One- and two-photon Jaynes–Cummings model with a Kerr term: bounds on ⟨σz⟩

A doublet (σz = ±1, σ₊ = σ₋† = |↑⟩⟨↓|) couples to an untruncated oscillator a. In units of a's quantum,
H = a†a + 0.25σz + 0.02a†²a² + 0.6(a²σ₊ + a†²σ₋) + 0.4(aσ₊ + a†σ₋).
Enclose ⟨σz⟩ in the lowest of the states that H connects to |1,↓⟩ (one quantum).

Bounds are rounded outwards (lower ones down, upper ones up), and pivots are rounded down. Widths come from the printed numbers.

a²σ₊ annihilates |1,↓⟩, and aσ₊ and a†²σ₋ alternately generate |1,↓⟩, |0,↑⟩, |2,↓⟩, |1,↑⟩, |3,↓⟩, …. In this chain d(n) = ⟨n|H|n⟩ and β(n) = ⟨n−1|H|n⟩², counting sites from 0.
|j+1,↓⟩: d(2j) = (j+1) − 0.25 + 0.02j(j+1) = 0.02j² + 1.02j + 0.75, β(2j) = 0.36j(j+1).
|j,↑⟩: d(2j+1) = 0.02j² + 0.98j + 0.25, β(2j+1) = 0.16(j+1).
Thus d = 0.75, 0.25, 1.79, 1.25, 2.87, 2.29, 3.99, 3.37, … and β = 0, 0.16, 0.72, 0.32, 2.16, 0.48, 4.32, 0.64, ….

The lowest state is a trial state for H + εσz, whose lowest level therefore obeys E(ε) ≤ E(0) + ε⟨σz⟩. So E(0) is needed from above, and E(±ε) from below. The state ψ = (37, −100, 49, −34, 17, −8, 4, −1) has Σψ² = 15296 and Σdψ² = 1026.75 + 2500 + 4297.79 + 1445 + 829.43 + 146.56 + 63.84 + 3.37 = 10312.74, and the links subtract 2(3700√0.16 + 4900√0.72 + 1666√0.32 + 578√2.16 + 136√0.48 + 32√4.32 + 4√0.64) ≥ 15187.2, so ⟨H⟩ ≤ (10312.74 − 15187.2)/15296 ≤ −0.3186. Its own value of σz, (−1369 + 10000 − 2401 + 1156 − 289 + 64 − 16 + 1)/15296 ≈ 0.467, is no bound.

For ε = 0.05, d(2j) = 0.02j² + 1.02j + 0.7 and d(2j+1) = 0.02j² + 0.98j + 0.3. For any weight q > 0, a link can lower the energy by at most qψ(n)² + (β/q)ψ(n−1)², by a completed square. So H ≥ diag R, with R(n) = d(n) − q(n) − β(n+1)/q(n+1) and q(0) = 0. The weights q(2j) = 0.9(j+1) and q(2j+1) = 0.4(j+1) give, for n ≥ 1,
R(2j) = 0.02j² + 1.02j + 0.7 − 0.9(j+1) − 0.4 = 0.02j² + 0.12j − 0.6,
R(2j+1) = 0.02j² + 0.98j + 0.3 − 0.4(j+1) − 0.4(j+1) = 0.02j² + 0.18j − 0.5.
Beyond site 7, R(n) ≥ R(8) = 0.2 ≥ x = −0.297, so there the pivots of H − x, eliminated inwards by p(n) = d(n) − x − β(n+1)/p(n+1), are at least q(n). From q(8) = 4.5, rounding down:
p(7): 3.717 − 7.2/4.5 → 2.117
p(6): 4.237 − 0.64/2.117 → 3.9346
p(5): 2.637 − 4.32/3.9346 → 1.539
p(4): 3.117 − 0.48/1.539 → 2.8051
p(3): 1.597 − 2.16/2.8051 → 0.8269
p(2): 2.037 − 0.32/0.8269 → 1.65
p(1): 0.597 − 0.72/1.65 → 0.1606
p(0): 0.997 − 0.16/0.1606 → 0.0007
All are positive, so E(0.05) ≥ −0.297.

For ε = −0.05, d(2j) = 0.02j² + 1.02j + 0.8 and d(2j+1) = 0.02j² + 0.98j + 0.2. The same q gives R(2j) = 0.02j² + 0.12j − 0.5 and R(2j+1) = 0.02j² + 0.18j − 0.6. Beyond site 7, R(n) ≥ R(8) = 0.3 ≥ x = −0.3429, and from q(8) = 4.5:
p(7): 3.6629 − 7.2/4.5 → 2.0629
p(6): 4.3829 − 0.64/2.0629 → 4.0726
p(5): 2.5829 − 4.32/4.0726 → 1.5221
p(4): 3.2629 − 0.48/1.5221 → 2.9475
p(3): 1.5429 − 2.16/2.9475 → 0.81
p(2): 2.1829 − 0.32/0.81 → 1.7878
p(1): 0.5429 − 0.72/1.7878 → 0.1401
p(0): 1.1429 − 0.16/0.1401 → 0.0008
So E(−0.05) ≥ −0.3429.

Hence ⟨σz⟩ ≥ (−0.297 + 0.3186)/0.05 = 0.432 and ⟨σz⟩ ≤ (−0.3186 + 0.3429)/0.05 = 0.486. With more digits in the energies:
last site kept | ε | lower | upper | width/range of σz
3 | ±0.1 | −0.42 | 0.87 | 0.65
3 | ±0.01 | −2.93 | 3.91 | 3.4
3 | ±0.001 | −33.6 | 34.6 | 34
7 | ±0.1 | 0.418 | 0.497 | 0.040
7 | ±0.01 | 0.441 | 0.477 | 0.018
7 | ±0.001 | 0.32 | 0.60 | 0.14
14 | ±0.1 | 0.420 | 0.495 | 0.038
14 | ±0.01 | 0.4554 | 0.4630 | 0.0038
14 | ±0.001 | 0.45881 | 0.45957 | 3.8e-4

The curvature −E″(0) ≈ 0.75 adds about 0.75|ε| to the width at small ε, while errors in the energies are divided by |ε|. From the row with last site 14 and ε = ±0.001, 0.45881 ≤ ⟨σz⟩ ≤ 0.45957.